Gap at charge neutrality of a Dirac cone in a centred rectangular superlattice with plane group c2mm

In the infinite plane, H = σ·p + U + mσz with p = −i∇ and

U = −0.5 C₁ + 0.2 C₂
m = 0.1
C₁ = cos x cos y
C₂ = cos 2y

The coordinates are the phases of the reciprocal basis vectors b₁ and b₂, the second anticlockwise of the first, and energies are in units of ħ|b₁| times the cone's velocity. Reciprocal vectors G = (h, j) have integer entries with h + j even, and |G|² = h² + 0.5j². Number the bands in order as …, −1, 1, …, continuing from the bare cones. Bound Δ = min E₁(k) − max E₋₁(k).

Bounds, including those on ‖W‖ and |k| below, are rounded outwards (lower ones down, upper ones up). Percentages and bounds on Δ come from the printed numbers.

Subdivision and term-by-term estimates bound the two entries of W = U + mσz: −0.26 ≤ 0.1 − 0.5 C₁ + 0.2 C₂ ≤ 0.8 and −0.46 ≤ −0.1 − 0.5 C₁ + 0.2 C₂ ≤ 0.6. So ‖W‖ ≤ 0.8.

H has no lowest level, so a truncated matrix A gives no bound by itself. In the window |E| < 0.76, and for |k| ≤ 0.750, an omitted wave keeps a margin d = |G| − 0.750 − 0.8 − 0.76. If every d is positive, the omitted block of H − E has an inverse between ±1/d, even while W is being switched on. So by the Schur complement, with N states kept, bands −1 and 1 lie between levels N/2 and N/2 + 1 of A − R and the same levels of A + R, where R = Σ W|p⟩⟨p|W/d over the omitted states. A bound counts only if it falls inside the window. Where a coarse search puts the edges:

states | least d | E₋₁ at Γ, in A | certified | E₁ at Γ, in A | certified
18 | (√5.5 − 0.750) − 1.56 ≈ 0.04 | −0.0841 | [−0.14, 0.10] | 0.0954 | [0.02, 0.19]
46 | (√12 − 0.750) − 1.56 ≈ 1.15 | −0.08351 | [−0.08353, −0.08349] | 0.09539 | [0.09538, 0.09541]

In A, E₋₁ is too low with 18 states. The lattice's symmetries, with the spin turned to match and time reversed for each reflection, leave 1/4 of the zone, a quadrilateral with corners Γ = (0, 0), (0, 1), (3/4, 0) and (1/4, 1).

k | bare cones | E₋₁ | E₁
Γ | 0, 0 | [−0.084, −0.083] | [0.095, 0.096]
(1/2, 1/2) | −0.61, 0.61 | [−0.554, −0.552] | [0.574, 0.575]
(0, 1) | −0.71, 0.71 | [−0.620, −0.618] | [0.652, 0.654]
(3/4, 0) | −0.75, 0.75 | [−0.621, −0.619] | [0.622, 0.624]

A is affine in k. On a triangle, the top Ritz value of A + R in the centre's states up to band −1 is convex, and so greatest at a corner. Six triangles give E₋₁ ≤ −0.013:

corners | top Ritz value there
Γ, (0, 1), (1/8, 1/2) | −0.013, −0.598, −0.346
Γ, (3/8, 0), (1/2, 1/2) | −0.017, −0.331, −0.534
Γ, (1/2, 1/2), (1/8, 1/2) | −0.016, −0.535, −0.330
(1/8, 1/2), (0, 1), (1/4, 1) | −0.348, −0.605, −0.609
(1/8, 1/2), (1/2, 1/2), (1/4, 1) | −0.345, −0.514, −0.590
(3/8, 0), (3/4, 0), (1/2, 1/2) | −0.346, −0.594, −0.514

For E₁, add to A − R a large multiple of the projector on the centre's states up to band −1. By its rank, the least eigenvalue is still at most the level that bounds E₁. That is concave, and so least at a corner. Six triangles give E₁ ≥ 0.024:

corners | least eigenvalue there
Γ, (0, 1), (1/8, 1/2) | 0.024, 0.630, 0.360
Γ, (3/8, 0), (1/2, 1/2) | 0.028, 0.343, 0.554
Γ, (1/2, 1/2), (1/8, 1/2) | 0.028, 0.555, 0.343
(1/8, 1/2), (0, 1), (1/4, 1) | 0.362, 0.638, 0.611
(1/8, 1/2), (1/2, 1/2), (1/4, 1) | 0.358, 0.534, 0.592
(3/8, 0), (3/4, 0), (1/2, 1/2) | 0.358, 0.592, 0.533

Conversely, E₋₁ ≥ −0.083523 at Γ and E₁ ≤ 0.095406 there too, so Δ ≤ 0.178929. The slack is the distance to that, as a share of its size. Now bisect the worst cell repeatedly, each half keeping its parent's bound if that is better.

triangles | max E₋₁ ≤ | min E₁ ≥ | Δ ≥ | slack | time
6 + 6 | −0.013 | 0.024 | 0.037 | 79% | 60 ms
24 + 24 | −0.074 | 0.086 | 0.160 | 11% | 0.2 s
100 + 100 | −0.083491 | 0.095383 | 0.178874 | 0.031% | 1.1 s

So 0.178874 ≤ Δ ≤ 0.178929. Discarding the cells whose bounds rule them out puts the maximum within 0.0059 of Γ and the minimum within 0.003 of Γ, up to symmetry.